Stability against breakup of a biexciton with hole mass 1 and electron masses 10 and 1.5 in a plane

Four point charges move in a continuous plane, with H = Σ pᵢ²/2mᵢ + Σᵢ<ⱼ qᵢqⱼ/rᵢⱼ and ħ = 1. Particles 1 to 4 have charges −1, −1, +1, +1 and masses 10, 1.5, 1, 1. E is the bottom of the spectrum, at zero total momentum, with identical particles symmetric in space. Labels such as 13 name groups of particles. Is there a bound state, and by how much?

All bounds are rounded outwards (lower ones down, upper ones up), with T and the required −V rounded up. Percentages come from the printed numbers and, except the first trial function's, are rounded down.

By the HVZ theorem the continuum starts at the lowest breakup into two fragments. A trial energy proves binding only against lower bounds on those. A fragment with no attraction counts as 0, and a pair with attraction −g/r and ν = 1/mᵢ + 1/mⱼ has −2g²/ν. Triples are bounded below by a verified local energy (Barta) or by their pairs. Upper bounds come from Gaussians or from their own breakups. Rounded outwards:
13, 14: g = 1, ν = 1.1, energy [−1.8182, −1.8181]
23, 24: g = 1, ν = 5/3, energy −1.2
123, 124: [−1.8662, −1.8562], at least 2.0% below its pair 13
134: [−2.0426, −2.0295], at least 11% below its pair 13
234: [−1.3510, −1.3397], at least 11% below its pair 23

The breakups, up to symmetry, are:
fragments | their charges | energy
13 + 24 | 0, 0 | [−3.0182, −3.0181]
134 + 2 | +1, −1 | [−2.0426, −2.0295]
123 + 4 | −1, +1 | [−1.8662, −1.8562]
234 + 1 | +1, −1 | [−1.3510, −1.3397]
12 + 34 | −2, +2 | 0
The lowest is 13 + 24.

A first trial function is exp(−Σ aᵢⱼrᵢⱼ²), with a₁₃ = a₁₄ = 0.58, a₂₃ = a₂₄ = 0.23 and the rest zero. Its kinetic energy is Σaν ≈ (2 × 0.58 × 1.1 + 2 × 0.23 × 5/3) ≈ 2.04. Each ⟨1/r⟩ is √(2π/Ω), where Ω is the pair's resistance in a network of conductances aᵢⱼ: Ω₁₂ = 3.036, Ω₁₃ = Ω₁₄ = 1.479, Ω₂₃ = Ω₂₄ = 2.791, Ω₃₄ = 2.469. The potential energy is 1.439 − 2 × 2.061 − 2 × 1.500 + 1.595 ≈ −4.09. The total, about −2.05, is 32% short of −3.0182.

Sums of such Gaussians, symmetrized and with every aᵢⱼ locally optimized as a random search adds terms, under a growing cap on their widths, give in ball arithmetic the upper bounds U. Margins are relative, and rounded down.
Gaussians | U | margin below −3.0182 | seconds
1 | −2.47 | −18.2% | 0.02
3 | −3.02 | 0.0596% | 0.07
8 | −3.28 | 8.67% | 0.2
20 | −3.3497 | 10.9% | 1.0
60 | −3.3641 | 11.4% | 2.7
200 | −3.3654 | 11.5% | 9.8

U first passes −3.0182 with three Gaussians. The system is bound, by at least 0.347. A separate splitting of H into triples gives E ≥ −4.194, so the binding energy is at most 1.18.

In the last trial state (⟨1/r⟩ is rounded so as to raise the energy, and ⟨r⟩ is uncertified):
pairs | qᵢqⱼ | ⟨1/r⟩ | ⟨r⟩ | ⟨r⟩ of the pair alone
12 | +1 | 1.3498 | 1.08 | –
13, 14 | −1 | 2.7532 | 0.781 | 0.550
23, 24 | −1 | 1.9690 | 0.988 | 0.833
34 | +1 | 1.3640 | 1.16 | –
Its potential energy is thus V ≤ −6.7306, and its kinetic energy is found to be T ≤ 2.0569/m₁ + 0.88776/m₂ + 1.2840/m₃ + 1.2840/m₄. For other masses the same state, best dilated, gives E ≤ −V²/(4T). That proves binding if it's below each breakup whose fragments don't have opposite charges, since a 1/r tail binds any that do. For example:
change | T | E ≤ | those breakups ≥ | verdict
m₁ × 0.8 | 3.4170 | −3.314 | −2.978 (13 + 24) | bound
m₁ × 1.25 | 3.3244 | −3.406 | −3.052 (13 + 24) | bound
m₂ × 0.8 | 3.5135 | −3.223 | −2.910 (13 + 24) | bound
m₂ × 1.25 | 3.2472 | −3.487 | −3.123 (13 + 24) | bound
m₃ × 0.8 | 3.6866 | −3.072 | −2.862 (14 + 23) | bound
m₃ × 1.25 | 3.1088 | −3.642 | −3.423 (13 + 24) | bound
m₃ and m₄ × 0.8 | 4.0076 | −2.825 | −2.525 (13 + 24) | bound
m₃ and m₄ × 1.25 | 2.8520 | −3.970 | −3.586 (13 + 24) | bound
At the original masses it's enough that −V ≥ 6.3744 > √(4 × 3.3656 × 3.0182). The repulsions add up to at most 2.714 and can only raise thresholds, so they could all be 13% stronger.